Young-diagram inequalities for the SU(4) double sawtooth chain

For each n ∈ ℤ, the sites aₙ, bₙ and cₙ have four states (colours), P swaps two sites, and

H = Σₙ [2 [P(aₙ, bₙ) + P(aₙ, cₙ) + P(bₙ, aₙ₊₁) + P(cₙ, aₙ₊₁)] + P(aₙ, aₙ₊₁)].

Bound the ground-state energy per cell, e, in exact rationals.

Bounds and percentage ranges are rounded outwards (lower ends down, upper ends up), but values after ≈ are rounded to the nearest. The gap and percentages come from the printed bounds.

Averaged over n, let x = ⟨P(aₙ, bₙ) + P(aₙ, cₙ) + P(bₙ, aₙ₊₁) + P(cₙ, aₙ₊₁)⟩/4 and y = ⟨P(aₙ, aₙ₊₁)⟩, so that e = 8x + y. A block here is two groups of sites, with one coupling inside each and one between them. The sum P(A) of all swaps in a group equals Σ(column − row) over the boxes of its Young diagram, which has at most four rows and is written by row lengths. The swaps across are P(A; B) = P(A ∪ B) − P(A) − P(B), and α⊗β → γ gives the diagrams of A, B and A ∪ B. A block's lowest level, averaged over its images under the lattice's symmetries, is a linear inequality on the means, and a linear program combines these.

Single bonds give x ≥ −1 and y ≥ −1, so e ≥ −8 − 1 = −9. Such blocks of three or four gain nothing in x and y alone.

Blocks of five sites:
- P(b₁, c₁, b₂, c₂; a₂) is least for [211]⊗[1] → [2111], at −5 + 2 = −3, so x ≥ −3/4 (the last optimum had −1).
- P(a₁, b₁, c₁, a₃; a₂) is least for [211]⊗[1] → [2111], at −5 + 2 = −3, so x + y ≥ −3/2 (was −2).
Then e = 7x + (x + y) ≥ −21/4 − 3/2 = −27/4 = −6.75. An optimal point is x = −3/4, y = −3/4.

Blocks of six sites:
- P(a₁, b₁, c₁, b₂, c₂; a₂) is least for [221]⊗[1] → [2211], at −5 + 2 = −3, tied with [311]⊗[1] → [3111], so 4x + y ≥ −3 (was −15/4).
Then e = 4x + (4x + y) ≥ −3 − 3 = −6. An optimal point is x = −3/4, y = 0.

Bring in the uncoupled p = ⟨P(bₙ, cₙ)⟩, q = ⟨P(bₙ, cₙ₊₁) + P(cₙ, bₙ₊₁)⟩/2, r = ⟨P(bₙ, bₙ₊₁) + P(cₙ, cₙ₊₁)⟩/2 and t = ⟨P(aₙ, bₙ₊₁) + P(aₙ, cₙ₊₁) + P(bₙ, aₙ₊₂) + P(cₙ, aₙ₊₂)⟩/4, which must cancel in the end:
- 3P(a₁, b₂, c₂; b₁, c₁, a₂) + P(a₁, b₂, c₂) + 3P(b₁, c₁, a₂) is least for [21]⊗[111] → [2211], at 3(−5 − 0 + 3) + 0 + 3×(−3) = −15, tied with [21]⊗[21] → [2211] and [3]⊗[111] → [3111], so 18x + 3y + 4p + 6q + 6r + 2t ≥ −15.
- 4P(b₁, c₁, b₂, c₂; a₂) − P(b₁, c₁, b₂, c₂) is least for [211]⊗[1] → [2111], at 4(−5 + 2) − (−2) = −10, tied with [31]⊗[1] → [311] and [4]⊗[1] → [41], so 8x − p − q − r ≥ −5.
- 2P(c₁, b₂; a₂) − P(c₁, b₂) is least for [11]⊗[1] → [111], at 2(−3 + 1) − (−1) = −3, tied with [2]⊗[1] → [21], so 4x − q ≥ −3.
- 2P(b₁, b₂; a₂) − P(b₁, b₂) is least for [11]⊗[1] → [111], at 2(−3 + 1) − (−1) = −3, tied with [2]⊗[1] → [21], so 4x − r ≥ −3.
- −2P(b₂, c₂; a₁) + P(b₂, c₂) is least for [11]⊗[1] → [21], at −2(0 + 1) + (−1) = −3, tied with [2]⊗[1] → [3], so p − 4t ≥ −3.
Then e = (7/9)(4x + y) + (2/27)(18x + 3y + 4p + 6q + 6r + 2t) + (1/3)(8x − p − q − r) + (1/9)(4x − q) + (1/9)(4x − r) + (1/27)(p − 4t) ≥ −7/3 − 10/9 − 5/3 − 1/3 − 1/3 − 1/9 = −53/9 ≈ −5.8889. An optimal point is x = −13/18, y = −1/9, p = −1, q = 1/9, r = 1/9, t = 1/2.

All two-group blocks of up to six among seven consecutive sites (ordered a₁, b₁, c₁, a₂, …), with 9 unknowns, stay at −53/9. The uncoupled p, q, r and t were picked with hindsight, by trying subsets of the means in this program's certificate.

From above, take products of antisymmetrized blocks. A swap is −1 inside one, and between blocks its mean is the chance of equal colours. Periods of 1, 2, 3 and 4 cells were searched.
- Single sites, repeated every two cells: give colour 1 to a₁, colour 2 to b₁, c₁, b₂, c₂ and colour 3 to a₂. Then x = 0 and y = 0, so e ≤ 0.
- Pairs, repeated every four cells: antisymmetrize a₁b₁ in colours {1, 2}, c₁a₂ in colours {3, 4}, a₃b₃ in colours {2, 3} and c₃a₄ in colours {1, 4}; give colour 1 to b₂, c₂ and colour 3 to b₄, c₄. Then x = (−4×1 + 12×0)/16 = −1/4 and y = (2×0 + 2×1/4)/4 = 1/8, so e ≤ −15/8 = −1.875.
- Up to four sites, repeated every four cells: antisymmetrize a₁b₁c₁a₂ in a singlet, b₂c₂a₃b₃ in a singlet and c₃a₄b₄c₄ in a singlet. Then x = (−10×1 + 6×1/4)/16 = −17/32 and y = (−1 + 3×1/4)/4 = −1/16, so e ≤ −69/16 = −4.3125.

Numerically, weighted clusters of 8 sites certify e ≥ −5.430 (3 s for the best cluster tried), and a matrix-product state of bond dimension 32 certifies e ≤ −4.985 (8 s). The gap between the rational bounds −53/9 and −69/16 is 1.58, about 22% of the best upper bound's depth below the infinite-temperature energy of 2.25. By the numerical bounds, the rational lower bound's own error is 29 to 58% of that gap.

The matrix-product state has x = −0.61067, y = −0.10054, p = −0.99874, q = 0.23406, r = 0.23452 and t = 0.35001 (uncertified). Its excess over −53/9, which includes its own error, is the sum of each inequality's slack times its multiplier:

inequality | slack | multiplier | product
4x + y ≥ −3 | 0.45678 | 7/9 | 0.3553
18x + 3y + 4p + 6q + 6r + 2t ≥ −15 | 3.22286 | 2/27 | 0.2387
8x − p − q − r ≥ −5 | 0.64480 | 1/3 | 0.2149
4x − q ≥ −3 | 0.32326 | 1/9 | 0.0359
4x − r ≥ −3 | 0.32280 | 1/9 | 0.0359
p − 4t ≥ −3 | 0.60122 | 1/27 | 0.0223

These products, from the rounded means, add up to 0.9030.

With coupling J on the y bonds, e = 8x + Jy. Keep to coupled pairs. Other blocks then matter too:
- P(a₁, b₁, c₁, b₂, a₃; a₂) is least for [221]⊗[1] → [2211], at −5 + 2 = −3, tied with [311]⊗[1] → [3111], so 3x + 2y ≥ −3.

J | optimal x, y | e ≥
0 to 2 | −3/4, 0 | −6
2 to 16/3 | −3/5, −3/5 | −24/5 − (3/5)J
16/3 to 8 | −1/3, −1 | −8/3 − J